The mixture A₁₀B₄ in a one-dimensional trap, with contact forces

Ten bosons A of mass 3 and four bosons B of mass 4 move in ℝ, each with p²/2m + ½mx² (ħ = ω = 1). A pair at distance r has V = 0.25δ(r) for AA, V = 0.25δ(r) for AB and V = −0.5δ(r) for BB. E is the ground-state energy.

Bounds, including those on the pairs' levels, are rounded outwards (lower ones down, upper ones up). The gap and percentages come from the printed numbers.

The total mass is 30 + 16 = 46. Post's identity makes H − 1/2 a sum of pair terms ½wp² + ½kr² + V, with k = mm′/46 and w = (m + m′)²/(46mm′). For gδ(r) the lowest level is η√(wk), where 2Γ(¾ − η/2)/Γ(¼ − η/2) = −γ and γ = g/(w³k)^¼.
pair | number | k | w | √(wk) | γ | η | level ≥
AA | 45 | 9/46 | 2/23 | 0.1304 | 2.347 | 1.1269 | 0.1469
AB | 40 | 6/23 | 49/552 | 0.1522 | 2.151 | 1.1037 | 0.1679
BB | 6 | 8/23 | 2/23 | 0.17391 | −4.065864 | −8.25060 | −1.4349
So E ≥ 0.5 + 45 × 0.1469 + 40 × 0.1679 − 6 × 1.4349 = 5.2171.

The internal kinetic energy of A₁₀ and B₄ can be reshared, since any normalized mix of pᵢ − P/N, pⱼ − P′/N′ and two species' relative momentum is conjugate to r, with P and P′ their total momenta. A share s from N bosons of total mass M gives like pairs w = 4s/M, and n unlike pairs √w = Σ√(s(N − 1)²/Mn) + √((M + M′)²/46MM′n). A gives 0.612 (was 15/23) to AA and 0.388 (was 8/23) to AB; B gives 0.072 (was 15/23) to AB and 0.928 (was 8/23) to BB (50 ms to optimize).
pair | w, rounded down | √(wk) | γ | η | level ≥
AA | 0.612 × 2/15 ≥ 0.081600 | 0.12635 | 2.4621 | 1.13940 | 0.1439
AB | [√(0.388 × 27/400) + √(0.072 × 9/640) + √(23/9600)]² ≥ 0.058854 | 0.1239 | 2.9275 | 1.1829 | 0.1465
BB | 0.928 × 1/4 ≥ 0.23200 | 0.2841 | −1.94766 | −1.8363 | −0.5217
Now E ≥ 0.5 + 45 × 0.1439 + 40 × 0.1465 − 6 × 0.5217 = 9.7053.

From above take exp(−½Σar²), with a = 0.1 for AA, 0.071 for AB and 2.6 for BB. A pair has ⟨r²⟩ = (1/2)R and ⟨δ⟩ = 1/√(πR), where R is its resistance in a network of conductances a. Modes within A have stiffness 10 × 0.1 + 4 × 0.071 = 1.284 and within B have stiffness 10 × 0.071 + 4 × 2.6 = 11.11. Energies are rounded up.
pair | R | (1/4)a(1/m + 1/m′) | (1/4)kR | ⟨V⟩ | all such pairs
AA | 2/1.284 ≈ 1.5576 | 0.0167 | 0.0762 | 0.1131 | 9.2700
AB | (9/10)/1.284 + (3/4)/11.11 + 1/2.840 ≈ 1.1206 | 0.0104 | 0.0731 | 0.1333 | 8.6720
BB | 2/11.11 ≈ 0.18002 | 0.3250 | 0.0157 | −0.6648 | −1.9446
With the centre of mass, E ≤ 16.4974.

So 9.7053 ≤ E ≤ 16.4974. The gap 6.7921 is 47% of the trial state's Σ|⟨V⟩| = 14.4, and resharing closed 40% of Post's. Gaussians of the unrounded widths overshoot the reshared levels by totals of 2.6324 for AA, 2.9212 for AB and 1.1687 for BB, leaving 0.0698 for the trial state's extra kinetic energy and rounding. Repulsion wins, as E is above the free 7.

Changing only AB gives:
V for AB | A's share to AB | Post | reshared | upper
−0.25δ(r) | 0.81 | −15.275 | −9.329 | 2.792
0.125δ(r) | 0.295 | 4.049 | 8.849 | 13.636
0.5δ(r) | 0.47 | 6.217 | 10.469 | 21.282